The saturation field of the spin-3/2 Heisenberg bond-alternating chain with single-ion anisotropy and biquadratic exchange

Each cell n ∈ ℤ has spins aₙ and bₙ of length 3/2 (ħ = 1), and

H = H₀ − h Sᶻ_total, with H₀ = Σₙ [aₙ·bₙ + 0.5 bₙ·aₙ₊₁ + 0.25 [(aᶻₙ)² + (bᶻₙ)²] − 0.2 (aₙ·bₙ)²].

Bracket h_sat, the least h at which the polarized state is a ground state.

Bounds and percentage ranges are rounded outwards (lower ends down, upper ends up). Excesses come from the printed numbers.

The polarized state has ⟨H₀⟩ = 9/4 + 0.5 × 9/4 + 2 × 0.25 × 9/4 − 0.2 × 81/16 = 3.4875 per cell. A magnon (one spin lowered by a step) of momentum k costs an eigenvalue of h + T, where the Hermitian matrix T has

T_aa = −2.3, T_bb = −2.3, T_ab = 1.05 + 0.75 e^(−ik).

With u = cos k, det(h + T) = h² − 4.6h − 1.575u + 3.625. This is (h − 4.1)(h − 0.5) at k = 0 and (h − 2)(h − 2.6) at k = π. Over all k, the largest root in h occurs at k = 0. Below it a magnon lowers the energy, so h_sat ≥ h₁ = 4.1, where det(h + T) = −1.575(u − 1).

N magnons that change H₀ by E prove h_sat ≥ −E/N. A site named twice is lowered twice. On Bloch sums of the magnon pairs a₁a₁, a₁b₁, b₁b₁ and b₁a₂ with momentum 0, H₀ changes by [[−4.7, 1.1√3, −0.6, 0.5√3], [1.1√3, −4.7, 1.1√3, 0], [−0.6, 1.1√3, −4.7, 0.5√3], [0.5√3, 0, 0.5√3, −4.1]], with lowest level at most −7.9351, so h_sat ≥ 3.9675, not yet above h₁. Each row below limits the span from the first magnon to the last, in sites ordered a₁, b₁, a₂, …, which cramps the larger N.

N | greatest span | states | momentum | mean span | h_sat ≥ | above h₁?
2 | 48 | 98 | 0 | 1.3 | 4.2095 | yes
3 | 24 | 650 | 0 | 5.9 | 4.1862 | yes
4 | 12 | 908 | 0 | 6.9 | 4.1966 | yes
5 | 8 | 956 | 0 | 5.9 | 4.1241 | yes
6 | 6 | 784 | 0 | 4.8 | 3.9561 | no

The two magnons favour a₁b₁ (28%), a₁a₁ (16%) and b₁b₁ (16%), with the rest spread over other configurations.

From above, H is the sum of the translates of

K = a₁·b₁ + (1/2) b₁·a₂ + (1/8) [(aᶻ₁)² + (aᶻ₂)²] + (1/4) (bᶻ₁)² − (1/5) (a₁·b₁)² − h[(1/2) (aᶻ₁ + aᶻ₂) + bᶻ₁],

whose polarized state lies below all its states with 1, 2, 3 and 4 magnons beyond h ≈ 4.195, 4.856, 4.617 and 3.982 respectively (no larger number needs more than the highest of these), so h_sat ≤ 4.856. Longer runs of sites, and added terms that cancel between translates, give these upper bounds:

best cluster tried of each length | equal shares | best terms added | excess over 4.2095 | time
a₁b₁a₂ | 4.856 | 4.304 | 2.2% | 0.07 s
a₁…b₂ | 4.881 | 4.292 | 2.0% | 0.2 s
a₁…a₃ | 4.963 | 4.259 | 1.2% | 1 s

So 4.2095 ≤ h_sat ≤ 4.259, which exceeds h₁ by 2.6 to 3.9%. The lower bound comes from the row with N = 2 and greatest span 48, and the upper from the row a₁…a₃, by separate certificates that are not printed.

With coupling g on (aₙ·bₙ)², and 2, 3 and 4 magnons kept within spans of only 32, 16 and 10 sites, which can understate or hide their binding:

g | h₁ | reached at | from 2 to 4 magnons | best upper bound on a₁…a₃
−0.1 | 4.55 | k = 0 | not needed | 4.5501
−0.3 | 3.65 | k = 0 | 4.2007 (N = 2) | 4.2317
−0.4 | 3.2 | k = 0 | 4.2679 (N = 2) | 4.3023
−0.6 | 2.3 | k = 0 | 4.7989 (N = 3) | 4.8015
−0.8 | 2 | k = π | 5.3755 (N = 3) | 5.3757